What an optimal T2′ certificate looks like

Example 1: TiCl₄ (singlet), in the valence orbitals of 6-31G

TiCl₄, tetrahedral at the metal. Its nuclei are fixed at these points, in Å:
Ti 0 0 0
Cl2 −1.299 1.299 1.299
Cl3 1.299 −1.299 1.299
Cl4 −1.299 −1.299 −1.299
Cl5 1.299 1.299 −1.299
We keep 32 electrons in 22 delocalized RHF/6-31G valence orbitals, freeze 58 core electrons and leave out everything beyond the span of the intrinsic atomic orbitals (built on a minimal ANO-RCC basis, with no 4p shell on Ti). They are named by their main parts. Filled in Hartree–Fock: 1 = σ(Ti–Cl2) + σ(Ti–Cl3) + σ(Ti–Cl4) + σ(Ti–Cl5) + s(Cl2) + s(Cl3) + s(Cl4) + s(Cl5), 2 = σ(Ti–Cl2) − σ(Ti–Cl3) + σ(Ti–Cl4) − σ(Ti–Cl5) + s(Cl2) − s(Cl3) + s(Cl4) − s(Cl5), 3 = σ(Ti–Cl2) + σ(Ti–Cl3) − σ(Ti–Cl4) − σ(Ti–Cl5) + s(Cl2) + s(Cl3) − s(Cl4) − s(Cl5), 4 = σ(Ti–Cl2) − σ(Ti–Cl3) − σ(Ti–Cl4) + σ(Ti–Cl5) + s(Cl2) − s(Cl3) − s(Cl4) + s(Cl5), 5 = σ(Ti–Cl2) + σ(Ti–Cl3) + σ(Ti–Cl4) + σ(Ti–Cl5) − s(Cl2) − s(Cl3) − s(Cl4) − s(Cl5), 6 = σ(Ti–Cl2) − σ(Ti–Cl3) + σ(Ti–Cl4) − σ(Ti–Cl5) − s(Cl2) + s(Cl3) − s(Cl4) + s(Cl5), 7 = σ(Ti–Cl2) + σ(Ti–Cl3) − σ(Ti–Cl4) − σ(Ti–Cl5) − s(Cl2) − s(Cl3) + s(Cl4) + s(Cl5), 8 = σ(Ti–Cl2) − σ(Ti–Cl3) − σ(Ti–Cl4) + σ(Ti–Cl5) − s(Cl2) + s(Cl3) + s(Cl4) − s(Cl5), 9 = p(Cl2) − p(Cl3) + p(Cl4) − p(Cl5), 10 = p′(Cl2) + p′(Cl3) + p′(Cl4) − p′(Cl5), 11 = p(Cl2) + p(Cl3) + p(Cl4) + p(Cl5), 12 = p(Cl2) − p′(Cl2) + p(Cl3) + p′(Cl3) − p(Cl4) + p′(Cl4) − p(Cl5) + p′(Cl5), 13 = p(Cl2) + p′(Cl2) − p(Cl3) + p′(Cl3) − p(Cl4) − p′(Cl4) + p(Cl5) + p′(Cl5), 14 = p(Cl2) − p′(Cl2) − p(Cl3) − p′(Cl3) − p(Cl4) + p′(Cl4) + p(Cl5) − p′(Cl5), 15 = p(Cl2) + p′(Cl2) + p(Cl3) − p′(Cl3) − p(Cl4) − p′(Cl4) − p(Cl5) − p′(Cl5), 16 = p′(Cl2) − p′(Cl3) + p′(Cl4) + p′(Cl5). Empty: 17 = dz²(Ti), 18 = dx²−y²(Ti), 19 = σ*(Ti–Cl2) + σ*(Ti–Cl3) − σ*(Ti–Cl4) − σ*(Ti–Cl5), 20 = σ*(Ti–Cl2) − σ*(Ti–Cl3) + σ*(Ti–Cl4) − σ*(Ti–Cl5), 21 = σ*(Ti–Cl2) − σ*(Ti–Cl3) − σ*(Ti–Cl4) + σ*(Ti–Cl5), 22 = σ*(Ti–Cl2) + σ*(Ti–Cl3) + σ*(Ti–Cl4) + σ*(Ti–Cl5).

H is the Hamiltonian in these orbitals, defined by its integrals rounded to doubles, and E₀ is its lowest singlet energy, in this finite basis and not the continuum. Energies are in millihartree, measured from the Hartree–Fock energy, rounded to −2686.42079 hartree. Hartree–Fock means the solution that our iterations reach, which need not be the lowest. Bounds are proved, rounding errors included, and other numbers are only computed. The bounds are rounded outwards, and the windows between them come from the printed numbers. A solve can stop short of its optimum, usually by under 0.1 millihartree, so two solves of the same program can differ slightly.

A lower bound L comes from a semidefinite program that writes H − L as a sum of squares, plus terms that vanish at this electron number and spin. The P, Q and G conditions supply the squares O†O in which O is a sum of terms a_p a_q (P), of terms a†_p a†_q (Q), or of terms a†_p a_q and a constant (G). The T2′ condition supplies (C + u)†(C + u) + (C + v)(C + v)†, whose three-body parts cancel. Here C is a sum of cubic terms a†_p a_q a_r, and u and v are sums of single annihilators. We use the doublet part of T2′, in which C has spin ½ and is a sum of terms E_pq a_r, where E_pq = a†_p↑ a_q↑ + a†_p↓ a_q↓. The dual program minimizes the energy over one- and two-electron density matrices that give the vanishing terms a zero mean and no allowed square a negative one. No real state need have these relaxed density matrices. A square's mean is a quadratic form in its coefficients, so each condition says that this form's matrix has no negative eigenvalue. To write it, we normal-order the terms with respect to Hartree–Fock, and count distinct products of spin-orbital operators as orthonormal.

An upper bound comes from a trial state, for which we try two or more choices of orbitals and starting point, suggested by a rough solve with T2′, and keep the most promising. Apart from the bound, we compute the state's second-order perturbation correction, from a random sample of its terms if there are too many to sum. After the rough solve, each solve starts near the trial state's density matrices or from an earlier solution, so a relaxed value that hardly affects the lower bound can stay too close to the trial state's.

A selected-CI trial state of about 2 million determinants in natural orbitals gives E₀ ≤ −125.16, and second-order perturbation theory would lower its energy by 0.16. P, Q and G give E₀ ≥ −136.75, so the window between the bounds is 11.59 wide. Adding T2′ gives E₀ ≥ −126.90, a window of 1.74.

Where the energy is. The pair energy of two occupied orbitals is the mean of the terms of H that move an electron from each into the empty orbitals.
pair (a selection) | in the trial state | relaxed, with P, Q and G | relaxed, with T2′ too
6,6 | −3.4 | −4.3 | −3.5
6,8 | −6.8 | −7.1 | −6.9
6,9 | −4.6 | −4.4 | −4.6
6,10 | −6.4 | −7.6 | −6.5
6,13 | −1.3 | −1.4 | −1.4
7,9 | −6.0 | −6.8 | −6.1
7,10 | −5.0 | −5.2 | −5.1
8,9 | −5.9 | −6.8 | −6.1
8,10 | −5.1 | −5.2 | −5.1
9,9 | −1.5 | −1.9 | −1.5
9,10 | −3.0 | −3.0 | −3.1

Where the slack is. The certificate isn't unique, since a conserved quantity such as N̂ times an annihilator can be moved between C and u and v. We move all of those out of C, which makes its coefficients traceless. A block's weight is the sum of its squared coefficients, its rank counts its orthogonal squares that weigh over 1 millihartree, and its slack is the mean of its squares in the trial state. The slacks add up to the window, apart from rounding. A spin multiplet of squares counts once in the rank, and in full in the weight. With T2′, the ranks can depend on how many squares our solver starts with, and need not be what the optimum requires. With P, Q and G alone:
block | rank | weight | slack
singlet P | 15 | 850 | 0.78
triplet P | 3 | 410 | 0.28
singlet Q | 140 | 21000 | 1.31
triplet Q | 123 | 29000 | 1.55
singlet G | 96 | 8900 | 6.05
triplet G | 76 | 6100 | 1.61
With T2′:
block | rank | weight | slack
singlet P | 1 | 54 | 0.03
triplet P | 0 | under 1 | 0.00
singlet Q | 90 | 15000 | 0.11
triplet Q | 76 | 18000 | 0.11
singlet G | 20 | 510 | 0.02
triplet G | 35 | 2100 | 0.10
T2′ | 22 | 10000 | 1.36

Dressed annihilators. The Hartree–Fock state is annihilated by a_s if s is empty and by a†_s if s is filled. So call a_s the leading term of s, in u if s is empty and in v if it is filled. Let Z be the Gram matrix of the T2′ squares' coefficients, shared equally between the two spins, and let W be its block on the leading terms. Column s of Z W⁻¹ defines a square τ_s with the coefficient 1 on the leading term of s and 0 on the other leading terms. With no repulsion, W could be f − μ on the empty orbitals and μ − f on the filled ones, for the Fock matrix f and a Fermi level μ. The table compares them. It then gives, in thousandths, the trial state's mean of the leading term's square alone (n_s or 1 − n_s, for one spin), its mean of τ_s, and the mean of τ_s at the relaxed density matrices of P, Q and G, where a negative value is a violation. We start the solver with each W_ss near |f_ss − μ|. We stop it once the bound has settled, so a W_ss that hardly affects the bound can still be well off its optimal value.
orbital | f_ss | W_ss | leading term alone | τ_s | τ_s, relaxed
1 | −1135 | 633 | 0.4 | 0.02 | −0.1
2 | −1122 | 600 | 0.8 | 0.02 | −0.2
3 | −1122 | 600 | 0.8 | 0.02 | −0.2
4 | −1122 | 600 | 0.8 | 0.02 | −0.2
5 | −568 | 125 | 6.6 | 0.29 | −0.2
6 | −559 | 104 | 22.6 | 0.45 | −4.2
7 | −559 | 104 | 22.6 | 0.45 | −4.2
8 | −559 | 104 | 22.6 | 0.45 | −4.2
9 | −542 | 94 | 19.0 | 0.29 | −1.6
10 | −542 | 94 | 19.0 | 0.29 | −1.6
11 | −531 | 76 | 5.4 | 0.20 | −0.5
12 | −531 | 77 | 5.4 | 0.20 | −0.5
13 | −531 | 76 | 5.4 | 0.20 | −0.5
14 | −489 | 40 | 5.0 | 0.32 | −0.8
15 | −489 | 40 | 5.0 | 0.32 | −0.8
16 | −489 | 40 | 4.9 | 0.32 | −0.8
17 | −51 | 85 | 25.6 | 0.74 | −4.8
18 | −51 | 85 | 25.6 | 0.74 | −4.8
19 | −40 | 114 | 29.7 | 0.63 | −7.0
20 | −40 | 114 | 29.7 | 0.63 | −7.0
21 | −40 | 114 | 29.7 | 0.63 | −7.0
22 | 140 | 282 | 6.1 | 0.22 | −0.6

Double excitations. If the state has the amplitude t on the excitation i↑ j↓ → a↑ b↓, then to first order τ_a needs the term −t E_bj a_i and τ_i the term t E_jb a_a, in order to vanish on it. First-order perturbation theory with the diagonal of f gives t = −(ai|bj)/Δ, where Δ = f_aa + f_bb − f_ii − f_jj. The trial state's counterpart is ⟨a†_a↑ a†_b↓ a_j↓ a_i↑⟩.
i,j → a,b (a selection) | (ai|bj) | Δ | first-order t | trial state | coefficient in τ_a | in τ_i
5,6 → 22,20 | 19 | 1227 | −0.015 | −0.014 | 0.012 | −0.034
6,6 → 20,20 | 59 | 1038 | −0.057 | −0.052 | 0.075 | −0.075
6,8 → 20,21 | 50 | 1038 | −0.048 | −0.040 | 0.062 | −0.062
6,9 → 20,18 | −33 | 1010 | 0.033 | 0.030 | −0.040 | 0.040
6,10 → 20,18 | 21 | 1010 | −0.021 | −0.020 | 0.027 | −0.026
8,10 → 21,18 | 18 | 1010 | −0.018 | −0.016 | 0.021 | −0.022
9,6 → 17,20 | 19 | 1010 | −0.019 | −0.017 | 0.030 | −0.020
9,7 → 17,19 | 19 | 1010 | −0.019 | −0.017 | 0.030 | −0.020
9,7 → 18,19 | −35 | 1010 | 0.035 | 0.034 | −0.056 | 0.038
9,8 → 17,21 | 21 | 1010 | −0.021 | −0.021 | 0.035 | −0.024
9,8 → 18,21 | −34 | 1010 | 0.034 | 0.032 | −0.054 | 0.036
9,10 → 18,18 | −15 | 982 | 0.015 | 0.015 | −0.023 | 0.016
10,7 → 17,19 | 33 | 1010 | −0.033 | −0.030 | 0.051 | −0.033
10,7 → 18,19 | 21 | 1010 | −0.021 | −0.020 | 0.033 | −0.022
10,8 → 17,21 | 34 | 1010 | −0.034 | −0.032 | 0.054 | −0.036
10,9 → 17,18 | −22 | 982 | 0.022 | 0.020 | −0.034 | 0.022
10,10 → 17,17 | 28 | 982 | −0.029 | −0.029 | 0.043 | −0.031
10,10 → 18,18 | 12 | 982 | −0.012 | −0.012 | 0.017 | −0.013
13,6 → 19,20 | −15 | 1010 | 0.015 | 0.014 | −0.025 | 0.016
13,7 → 19,19 | −17 | 1010 | 0.017 | 0.017 | −0.029 | 0.019
14,13 → 18,17 | −9 | 918 | 0.010 | 0.012 | −0.014 | 0.015
14,14 → 18,18 | 13 | 876 | −0.015 | −0.014 | 0.018 | −0.018

Other terms. These are the largest coefficients of E_pq a_r in some of the τ_s. Before each we give the integral (sr|pq), to which its product with a†_s contributes.

τ_6:
p,q,r | (sr|pq) | coefficient
20,20,20 | 128 | −0.15
17,17,20 | 129 | −0.13
18,18,20 | 124 | −0.12
21,21,20 | 112 | −0.10
19,19,20 | 112 | −0.10
6,20,20 | 59 | −0.07
6,20,6 | 26 | 0.06
8,21,20 | 50 | −0.06

τ_10:
p,q,r | (sr|pq) | coefficient
6,20,10 | 14 | 0.09
17,17,17 | 92 | −0.08
3,7,10 | 15 | 0.07
4,8,10 | 15 | 0.07
8,21,10 | 12 | 0.07
7,19,10 | 12 | 0.07
10,17,10 | 5 | 0.07
2,6,10 | 15 | 0.07

τ_19:
p,q,r | (sr|pq) | coefficient
18,18,7 | 132 | 0.14
19,19,7 | 128 | 0.14
17,17,7 | 121 | 0.11
20,20,7 | 112 | 0.11
21,21,7 | 112 | 0.11
22,22,19 | 267 | −0.10
19,7,19 | 128 | 0.08
19,7,7 | 59 | 0.08

τ_22:
p,q,r | (sr|pq) | coefficient
3,22,3 | 12 | −0.07
4,22,4 | 12 | −0.07
2,22,2 | 12 | −0.07
12,19,2 | 4 | −0.06
11,19,4 | −4 | 0.06
12,20,3 | 4 | −0.06
13,20,4 | 4 | −0.06
13,21,2 | 4 | −0.06

How the squares rebuild H. The term a†_s↑ a†_p↓ a_q↓ a_r↑ has the coefficient (sr|pq) in H. The T2′ squares supply it through products of a cubic term with a single operator from u or v, which can carry any of the four indices, and through products of two cubic terms. Up to rounding, the parts in each row add up to the integral.
integral (a selection) | value | single s | single r | single p | single q | two cubic terms | P | Q and G
(1,3|2,4) | 103 | 2 | 2 | 3 | 1 | 8 | 0 | 88
(2,4|2,4) | 104 | 6 | 6 | 6 | 6 | 10 | 0 | 70
(2,4|14,18) | 33 | 4 | 0 | 2 | 4 | 4 | 0 | 18
(3,4|5,20) | −31 | −2 | 0 | −6 | −2 | −3 | 0 | −17
(6,20|6,20) | 59 | 8 | 9 | 8 | 9 | 19 | 1 | 5
(6,20|8,21) | 50 | 7 | 7 | 7 | 7 | 18 | 0 | 4
(17,18|17,18) | 25 | 3 | 3 | 3 | 3 | 1 | 12 | 0
(17,19|17,19) | 24 | 3 | 3 | 3 | 3 | 2 | 10 | 0

Example 2: ClNa₂⁻ as a straight Na–Cl–Na chain with spacing 2.80 Å (singlet), in cc-pVDZ

The definitions and methods carry over from above, with every symbol now referring to this example.

ClNa₂⁻, as a straight Na–Cl–Na chain with spacing 2.80 Å. Its nuclei are fixed at these points, in Å:
Na1 0 0 −2.8
Cl 0 0 0
Na3 0 0 2.8
We keep 10 electrons in 39 localized RHF/cc-pVDZ orbitals, and freeze 30 core electrons. Filled in Hartree–Fock: 1 = s(Na1) + s(Na3), 2 = s(Cl), 3 = pz(Cl), 4 = px(Cl), 5 = py(Cl). Empty: 6 = px(Na1), 7 = py(Na1), 8 = pz(Na1), 9 = s(Na1) − s(Na3), 10 = px(Na3), 11 = py(Na3), 12 = pz(Na3). Outer (empty, and beyond the valence shells): 13–21 = s, px, py, pz, dxy, dyz, dz², dxz, dx²−y² on Na1; 22–30 = s, px, py, pz, dxy, dyz, dz², dxz, dx²−y² on Cl; 31–39 = s, px, py, pz, dxy, dyz, dz², dxz, dx²−y² on Na3.

Energies are in millihartree, measured from the Hartree–Fock energy, rounded to −783.28206 hartree.

A selected-CI trial state of about 500,000 determinants in natural orbitals gives E₀ ≤ −216.3, and second-order perturbation theory would lower its energy by 0.29. P, Q and G give E₀ ≥ −260.8, so the window between the bounds is 44.5 wide. Adding T2′ gives E₀ ≥ −218.0, a window of 1.7.

Where the energy is.
pair (a selection) | in the trial state | relaxed, with P, Q and G | relaxed, with T2′ too
1,1: [s(Na1) + s(Na3)], [s(Na1) + s(Na3)] | −29.6 | −29.5 | −29.6
1,3: [s(Na1) + s(Na3)], pz(Cl) | −1.1 | −2.5 | −1.2
2,2: s(Cl), s(Cl) | −7.7 | −15.8 | −7.9
2,3: s(Cl), pz(Cl) | −10.4 | −14.8 | −10.5
2,4: s(Cl), px(Cl) | −10.4 | −14.9 | −10.5
3,3: pz(Cl), pz(Cl) | −14.3 | −18.6 | −14.5
4,5: px(Cl), py(Cl) | −23.0 | −25.9 | −23.2
5,5: py(Cl), py(Cl) | −14.8 | −18.6 | −15.0

Where the slack is. With P, Q and G alone:
block | rank | weight | slack
singlet P | 579 | 34000 | 8.95
triplet P | 503 | 84000 | 8.40
singlet Q | 10 | 1200 | 4.14
triplet Q | 0 | under 1 | 0.00
singlet G | 147 | 21000 | 14.76
triplet G | 92 | 8500 | 8.15
With T2′:
block | rank | weight | slack
singlet P | 297 | 14000 | 0.03
triplet P | 253 | 19000 | 0.02
singlet Q | 1 | 100 | 0.02
triplet Q | 0 | under 1 | 0.00
singlet G | 47 | 1500 | 0.21
triplet G | 65 | 2000 | 0.00
T2′ | 54 | 31000 | 1.31

Dressed annihilators. Here W is nearly singular, so in forming the τ_s we don't count the leading terms of 1 and 9.
orbital (a selection) | f_ss | W_ss | leading term alone | τ_s | τ_s, relaxed
1 s(Na1) + s(Na3) | 1 | 10 | 442.9 | – | –
2 s(Cl) | −840 | 622 | 12.4 | 0.14 | −9.5
3 pz(Cl) | −277 | 142 | 20.8 | 0.35 | −10.8
4 px(Cl) | −257 | 119 | 19.7 | 0.35 | −6.9
5 py(Cl) | −257 | 119 | 19.7 | 0.35 | −6.9
6 px(Na1) | 168 | 45 | 1.6 | 0.11 | −0.4
7 py(Na1) | 168 | 45 | 1.6 | 0.11 | −0.4
8 pz(Na1) | 230 | 96 | 50.8 | 0.14 | −1.8
9 s(Na1) − s(Na3) | 133 | 31 | 338.8 | – | –
10 px(Na3) | 168 | 45 | 1.6 | 0.11 | −0.4
11 py(Na3) | 168 | 45 | 1.6 | 0.11 | −0.4
12 pz(Na3) | 230 | 96 | 50.8 | 0.14 | −1.8
13 outer s(Na1) | 257 | 129 | 4.5 | 0.04 | −0.1
14 outer px(Na1) | 251 | 119 | 0.1 | 0.02 | 0.1
17 outer dxy(Na1) | 393 | 231 | 0.1 | 0.01 | 0.0
22 outer s(Cl) | 1350 | 1059 | 2.4 | 0.02 | −0.5
23 outer px(Cl) | 1048 | 779 | 5.3 | 0.03 | −0.7
26 outer dxy(Cl) | 1198 | 930 | 6.9 | 0.05 | −2.4

Off the diagonal:
orbitals (a selection) | f_st | W_st
1,2 (occupied) | −74 | 55
16,25 (empty) | −115 | −107
22,34 (empty) | −95 | −86
22,37 (empty) | −93 | −103
27,36 (empty) | 84 | 74

Double excitations.
i,j → a,b (a selection) | (ai|bj) | Δ | first-order t | trial state | coefficient in τ_a | in τ_i
1,1 → 8,8: [s(Na1) + s(Na3)], [s(Na1) + s(Na3)] → pz(Na1), pz(Na1) | 19 | 458 | −0.041 | −0.051 | 0.054 | –
1,1 → 9,9: [s(Na1) + s(Na3)], [s(Na1) + s(Na3)] → [s(Na1) − s(Na3)], [s(Na1) − s(Na3)] | 51 | 264 | −0.193 | −0.371 | – | –
1,1 → 9,12: [s(Na1) + s(Na3)], [s(Na1) + s(Na3)] → [s(Na1) − s(Na3)], pz(Na3) | −15 | 361 | 0.042 | 0.139 | – | –
1,1 → 12,8: [s(Na1) + s(Na3)], [s(Na1) + s(Na3)] → pz(Na3), pz(Na1) | 4 | 458 | −0.009 | −0.047 | −0.018 | –
1,2 → 9,9: [s(Na1) + s(Na3)], s(Cl) → [s(Na1) − s(Na3)], [s(Na1) − s(Na3)] | −5 | 1105 | 0.005 | 0.032 | – | –
2,2 → 28,28: s(Cl), s(Cl) → outer dz²(Cl), outer dz²(Cl) | 59 | 4096 | −0.014 | −0.017 | 0.017 | −0.019
2,5 → 22,24: s(Cl), py(Cl) → outer s(Cl), outer py(Cl) | 55 | 3495 | −0.016 | −0.017 | 0.018 | −0.016
3,3 → 25,25: pz(Cl), pz(Cl) → outer pz(Cl), outer pz(Cl) | 59 | 3114 | −0.019 | −0.020 | 0.021 | −0.012
3,3 → 28,28: pz(Cl), pz(Cl) → outer dz²(Cl), outer dz²(Cl) | 103 | 2970 | −0.035 | −0.039 | 0.041 | −0.032
3,3 → 29,29: pz(Cl), pz(Cl) → outer dxz(Cl), outer dxz(Cl) | 80 | 2980 | −0.027 | −0.030 | 0.032 | −0.025
3,4 → 28,29: pz(Cl), px(Cl) → outer dz²(Cl), outer dxz(Cl) | 59 | 2955 | −0.020 | −0.021 | 0.023 | −0.017
4,3 → 23,25: px(Cl), pz(Cl) → outer px(Cl), outer pz(Cl) | 48 | 2862 | −0.017 | −0.017 | 0.019 | −0.010
4,3 → 30,29: px(Cl), pz(Cl) → outer dx²−y²(Cl), outer dxz(Cl) | 58 | 2945 | −0.020 | −0.021 | 0.023 | −0.017
4,4 → 28,30: px(Cl), px(Cl) → outer dz²(Cl), outer dx²−y²(Cl) | −42 | 2920 | 0.014 | 0.017 | −0.018 | 0.015
4,4 → 29,29: px(Cl), px(Cl) → outer dxz(Cl), outer dxz(Cl) | 84 | 2940 | −0.029 | −0.033 | 0.034 | −0.027
4,5 → 29,27: px(Cl), py(Cl) → outer dxz(Cl), outer dyz(Cl) | 59 | 2940 | −0.020 | −0.022 | 0.024 | −0.019
5,4 → 24,23: py(Cl), px(Cl) → outer py(Cl), outer px(Cl) | 56 | 2610 | −0.021 | −0.023 | 0.025 | −0.014
5,5 → 24,24: py(Cl), py(Cl) → outer py(Cl), outer py(Cl) | 76 | 2610 | −0.029 | −0.033 | 0.035 | −0.018
5,5 → 26,26: py(Cl), py(Cl) → outer dxy(Cl), outer dxy(Cl) | 85 | 2910 | −0.029 | −0.032 | 0.034 | −0.026

Other terms.

τ_2, led by s(Cl):
p,q,r | (sr|pq) | coefficient
2,4,4: s(Cl), px(Cl), px(Cl) | 108 | −0.06
2,5,5: s(Cl), py(Cl), py(Cl) | 108 | −0.06
22,25,3: outer s(Cl), outer pz(Cl), pz(Cl) | 68 | −0.06
2,3,3: s(Cl), pz(Cl), pz(Cl) | 106 | −0.05
22,23,4: outer s(Cl), outer px(Cl), px(Cl) | 71 | −0.05
22,24,5: outer s(Cl), outer py(Cl), py(Cl) | 71 | −0.05
24,22,5: outer py(Cl), outer s(Cl), py(Cl) | 71 | −0.05
23,22,4: outer px(Cl), outer s(Cl), px(Cl) | 71 | −0.05

τ_4, led by px(Cl):
p,q,r | (sr|pq) | coefficient
23,23,4: outer px(Cl), outer px(Cl), px(Cl) | 434 | −0.19
30,30,4: outer dx²−y²(Cl), outer dx²−y²(Cl), px(Cl) | 516 | −0.14
26,26,4: outer dxy(Cl), outer dxy(Cl), px(Cl) | 516 | −0.14
29,29,4: outer dxz(Cl), outer dxz(Cl), px(Cl) | 516 | −0.13
4,4,4: px(Cl), px(Cl), px(Cl) | 499 | −0.12
2,2,4: s(Cl), s(Cl), px(Cl) | 506 | −0.11
22,22,4: outer s(Cl), outer s(Cl), px(Cl) | 412 | −0.10
1,1,4: [s(Na1) + s(Na3)], [s(Na1) + s(Na3)], px(Cl) | 126 | 0.10

τ_24, led by outer py(Cl):
p,q,r | (sr|pq) | coefficient
2,2,5: s(Cl), s(Cl), py(Cl) | −118 | −0.04
24,5,5: outer py(Cl), py(Cl), py(Cl) | 76 | 0.03
29,29,5: outer dxz(Cl), outer dxz(Cl), py(Cl) | −98 | −0.03
28,28,5: outer dz²(Cl), outer dz²(Cl), py(Cl) | −103 | −0.03
2,5,2: s(Cl), py(Cl), s(Cl) | −43 | −0.03
30,30,5: outer dx²−y²(Cl), outer dx²−y²(Cl), py(Cl) | −109 | −0.03
26,26,5: outer dxy(Cl), outer dxy(Cl), py(Cl) | −109 | −0.03
23,4,5: outer px(Cl), px(Cl), py(Cl) | 56 | 0.02

τ_28, led by outer dz²(Cl):
p,q,r | (sr|pq) | coefficient
2,3,3: s(Cl), pz(Cl), pz(Cl) | 92 | 0.07
3,2,3: pz(Cl), s(Cl), pz(Cl) | 92 | 0.05
25,22,3: outer pz(Cl), outer s(Cl), pz(Cl) | 55 | 0.04
28,3,3: outer dz²(Cl), pz(Cl), pz(Cl) | 103 | 0.04
2,5,5: s(Cl), py(Cl), py(Cl) | −48 | −0.04
2,4,4: s(Cl), px(Cl), px(Cl) | −48 | −0.04
22,25,3: outer s(Cl), outer pz(Cl), pz(Cl) | 55 | 0.03
3,3,28: pz(Cl), pz(Cl), outer dz²(Cl) | 520 | 0.03

How the squares rebuild H.
integral (a selection) | value | single s | single r | single p | single q | two cubic terms | P | Q and G
(2,3|2,3) | 106 | 34 | 4 | 34 | 4 | 1 | 1 | 29
(2,3|22,25) | 68 | 36 | 5 | 2 | 9 | 14 | 0 | 2
(2,3|28,3) | 92 | 4 | 8 | 61 | 6 | 3 | 0 | 10
(2,4|2,4) | 108 | 35 | 5 | 35 | 5 | −1 | 1 | 29
(2,4|22,23) | 71 | 31 | 10 | 4 | 8 | 15 | 0 | 3
(2,4|30,4) | 83 | 2 | 6 | 58 | 5 | 2 | 0 | 10
(3,28|3,28) | 103 | 5 | 37 | 5 | 37 | 2 | 4 | 13
(4,26|4,26) | 85 | 3 | 32 | 3 | 32 | 1 | 4 | 11

Example 3: trioxidane with its O1–O2–O3 angle at 155°, in cc-pVDZ

The definitions and methods carry over from above, with every symbol now referring to this example.

Trioxidane (H₂O₃, SMILES OOO, with its heavy atoms numbered from the left), with its O1–O2–O3 angle set to 155°. Its nuclei are fixed at these points, in Å:
O1 −1.342 0.206 0.086
O2 0 0 −0.215
O3 1.342 −0.206 0.086
H4 −1.738 −0.676 0.176
H5 1.738 0.676 0.176
We keep 20 electrons in 49 localized RHF/cc-pVDZ orbitals, and freeze 6 core electrons. Filled in Hartree–Fock: 1 = sp(O1), 2 = p(O1), 3 = σ(O1–O2), 4 = σ(O1–H4), 5 = sp(O2), 6 = p(O2), 7 = σ(O2–O3), 8 = sp(O3), 9 = p(O3), 10 = σ(O3–H5). Empty: 11 = σ*(O1–O2), 12 = σ*(O1–H4), 13 = σ*(O2–O3), 14 = σ*(O3–H5). Outer (empty, and beyond the valence shells): 15–23 = s, px, py, pz, dxy, dyz, dz², dxz, dx²−y² on O1; 24–32 = s, px, py, pz, dxy, dyz, dz², dxz, dx²−y² on O2; 33–41 = s, px, py, pz, dxy, dyz, dz², dxz, dx²−y² on O3; 42–45 = s, px, py, pz on H4; 46–49 = s, px, py, pz on H5.

Energies are in millihartree, measured from the Hartree–Fock energy, rounded to −225.45347 hartree.

A selected-CI trial state of about 1.8 million determinants in localized orbitals gives E₀ ≤ −590.5, and second-order perturbation theory would lower its energy by 24.4. P, Q and G give E₀ ≥ −809.5, so the window between the bounds is 219.0 wide. Adding T2′ gives E₀ ≥ −622.7, a window of 32.2.

Where the energy is.
pair (a selection) | in the trial state | relaxed, with P, Q and G | relaxed, with T2′ too
1,2: sp(O1), p(O1) | −22.2 | −27.3 | −23.9
2,4: p(O1), σ(O1–H4) | −22.1 | −27.8 | −23.8
3,3: σ(O1–O2), σ(O1–O2) | −34.0 | −42.1 | −34.5
4,4: σ(O1–H4), σ(O1–H4) | −25.5 | −36.8 | −26.9
5,5: sp(O2), sp(O2) | −18.1 | −29.9 | −19.1
5,6: sp(O2), p(O2) | −21.2 | −26.3 | −22.7
6,7: p(O2), σ(O2–O3) | −19.5 | −25.5 | −20.9

Where the slack is. With P, Q and G alone:
block | rank | weight | slack
singlet P | 756 | 72000 | 32.61
triplet P | 607 | 160000 | 27.30
singlet Q | 36 | 3000 | 11.40
triplet Q | 9 | 640 | 3.25
singlet G | 386 | 110000 | 106.63
triplet G | 241 | 56000 | 37.77
With T2′:
block | rank | weight | slack
singlet P | 186 | 17000 | 0.32
triplet P | 140 | 15000 | 0.03
singlet Q | 6 | 380 | 0.16
triplet Q | 0 | under 1 | 0.00
singlet G | 37 | 9000 | 4.06
triplet G | 9 | 100 | 0.00
T2′ | 53 | 170000 | 27.53

Dressed annihilators. Here W is nearly singular, so in forming the τ_s we don't count the leading term of 13.
orbital (a selection) | f_ss | W_ss | leading term alone | τ_s | τ_s, relaxed
1 sp(O1) | −897 | 474 | 12.6 | 1.24 | −4.4
2 p(O1) | −564 | 166 | 16.0 | 4.00 | 10.8
3 σ(O1–O2) | −944 | 570 | 32.4 | 2.02 | −13.5
4 σ(O1–H4) | −1031 | 638 | 14.8 | 0.80 | −6.9
5 sp(O2) | −844 | 417 | 16.7 | 4.27 | 12.9
6 p(O2) | −541 | 136 | 13.4 | 2.87 | 15.9
7 σ(O2–O3) | −944 | 570 | 32.4 | 2.02 | −13.4
8 sp(O3) | −897 | 474 | 12.6 | 1.24 | −4.4
9 p(O3) | −564 | 166 | 16.0 | 4.01 | 10.7
10 σ(O3–H5) | −1031 | 638 | 14.8 | 0.80 | −6.9
11 σ*(O1–O2) | 360 | 173 | 40.0 | 3.62 | −33.8
12 σ*(O1–H4) | 490 | 353 | 12.1 | 0.86 | −1.3
13 σ*(O2–O3) | 360 | 172 | 40.0 | – | –
14 σ*(O3–H5) | 490 | 353 | 12.1 | 0.80 | −1.1
15 outer s(O1) | 2083 | 1848 | 2.6 | 0.16 | −0.5
16 outer px(O1) | 1367 | 1182 | 1.9 | 0.22 | −0.6
19 outer dxy(O1) | 3239 | 2951 | 1.6 | 0.12 | −1.3
42 outer s(H4) | 705 | 614 | 0.9 | 0.27 | 0.2
43 outer px(H4) | 1854 | 1672 | 0.6 | 0.10 | −0.3

Off the diagonal:
orbitals (a selection) | f_st | W_st
1,4 (occupied) | −295 | 261
5,7 (occupied) | −281 | 237
1,3 (occupied) | −199 | 162
3,4 (occupied) | −156 | 128
24,32 (empty) | 500 | 461
38,49 (empty) | −457 | −425
33,39 (empty) | −416 | −386
41,47 (empty) | −408 | −389

Double excitations.
i,j → a,b (a selection) | (ai|bj) | Δ | first-order t | trial state | coefficient in τ_a | in τ_i
2,2 → 18,18: p(O1), p(O1) → outer pz(O1), outer pz(O1) | 145 | 3606 | −0.040 | −0.044 | 0.047 | −0.017
2,2 → 21,21: p(O1), p(O1) → outer dz²(O1), outer dz²(O1) | 141 | 7446 | −0.019 | −0.021 | 0.022 | −0.014
3,2 → 11,18: σ(O1–O2), p(O1) → σ*(O1–O2), outer pz(O1) | −79 | 3107 | 0.025 | 0.023 | −0.021 | 0.026
3,4 → 11,12: σ(O1–O2), σ(O1–H4) → σ*(O1–O2), σ*(O1–H4) | 65 | 2825 | −0.023 | −0.021 | 0.017 | −0.025
3,6 → 11,26: σ(O1–O2), p(O2) → σ*(O1–O2), outer py(O2) | 87 | 3180 | −0.027 | −0.025 | 0.030 | −0.029
4,2 → 12,18: σ(O1–H4), p(O1) → σ*(O1–H4), outer pz(O1) | −92 | 3324 | 0.028 | 0.026 | −0.027 | 0.024
4,4 → 12,12: σ(O1–H4), σ(O1–H4) → σ*(O1–H4), σ*(O1–H4) | 173 | 3042 | −0.057 | −0.071 | 0.067 | −0.064
5,5 → 13,13: sp(O2), sp(O2) → σ*(O2–O3), σ*(O2–O3) | 42 | 2408 | −0.017 | −0.027 | – | −0.047
5,5 → 27,27: sp(O2), sp(O2) → outer pz(O2), outer pz(O2) | 90 | 4338 | −0.021 | −0.024 | 0.028 | −0.014
5,7 → 13,13: sp(O2), σ(O2–O3) → σ*(O2–O3), σ*(O2–O3) | −9 | 2508 | 0.004 | 0.031 | – | 0.044
6,6 → 13,13: p(O2), p(O2) → σ*(O2–O3), σ*(O2–O3) | 28 | 1802 | −0.016 | −0.023 | – | −0.058
6,6 → 26,26: p(O2), p(O2) → outer py(O2), outer py(O2) | 149 | 3752 | −0.040 | −0.044 | 0.046 | −0.017
7,7 → 13,13: σ(O2–O3), σ(O2–O3) → σ*(O2–O3), σ*(O2–O3) | 217 | 2608 | −0.083 | −0.114 | – | −0.124
8,8 → 13,13: sp(O3), sp(O3) → σ*(O2–O3), σ*(O2–O3) | 61 | 2514 | −0.024 | −0.030 | – | −0.049
8,8 → 35,35: sp(O3), sp(O3) → outer py(O3), outer py(O3) | 77 | 4450 | −0.017 | −0.021 | 0.024 | −0.015
9,9 → 13,13: p(O3), p(O3) → σ*(O2–O3), σ*(O2–O3) | 29 | 1848 | −0.016 | −0.024 | – | −0.050

Other terms.

τ_1, led by sp(O1):
p,q,r | (sr|pq) | coefficient
1,1,1: sp(O1), sp(O1), sp(O1) | 911 | −0.16
17,17,1: outer py(O1), outer py(O1), sp(O1) | 607 | −0.16
15,17,1: outer s(O1), outer py(O1), sp(O1) | 131 | −0.11
20,20,1: outer dyz(O1), outer dyz(O1), sp(O1) | 777 | −0.11
15,15,1: outer s(O1), outer s(O1), sp(O1) | 618 | −0.11
16,16,1: outer px(O1), outer px(O1), sp(O1) | 583 | −0.10
18,18,1: outer pz(O1), outer pz(O1), sp(O1) | 620 | −0.10
23,23,1: outer dx²−y²(O1), outer dx²−y²(O1), sp(O1) | 783 | −0.10

τ_6, led by p(O2):
p,q,r | (sr|pq) | coefficient
26,26,6: outer py(O2), outer py(O2), p(O2) | 653 | −0.33
6,6,6: p(O2), p(O2), p(O2) | 802 | −0.26
29,29,6: outer dyz(O2), outer dyz(O2), p(O2) | 767 | −0.22
28,28,6: outer dxy(O2), outer dxy(O2), p(O2) | 769 | −0.19
5,5,6: sp(O2), sp(O2), p(O2) | 749 | −0.17
32,32,6: outer dx²−y²(O2), outer dx²−y²(O2), p(O2) | 771 | −0.17
24,24,6: outer s(O2), outer s(O2), p(O2) | 610 | −0.16
26,24,5: outer py(O2), outer s(O2), sp(O2) | 86 | −0.15

How the squares rebuild H.
integral (a selection) | value | single s | single r | single p | single q | two cubic terms | P | Q and G
(1,2|1,2) | 109 | 28 | 7 | 28 | 7 | 0 | 1 | 37
(1,2|15,18) | 87 | 29 | 18 | 8 | 10 | 16 | 0 | 5
(4,12|4,12) | 173 | 36 | 30 | 36 | 30 | 8 | 11 | 21
(5,6|5,6) | 110 | 30 | 6 | 30 | 6 | 2 | 1 | 37
(7,13|7,13) | 217 | 58 | 18 | 58 | 18 | 28 | 2 | 35
(8,9|39,9) | 101 | 2 | 4 | 69 | 3 | 4 | 0 | 18
(9,39|33,36) | 90 | 6 | 64 | 2 | −8 | 6 | 0 | 20
(12,44|12,44) | 105 | 0 | 31 | 0 | 31 | −4 | 46 | 1
(24,26|24,26) | 100 | 11 | 9 | 11 | 9 | 32 | 21 | 6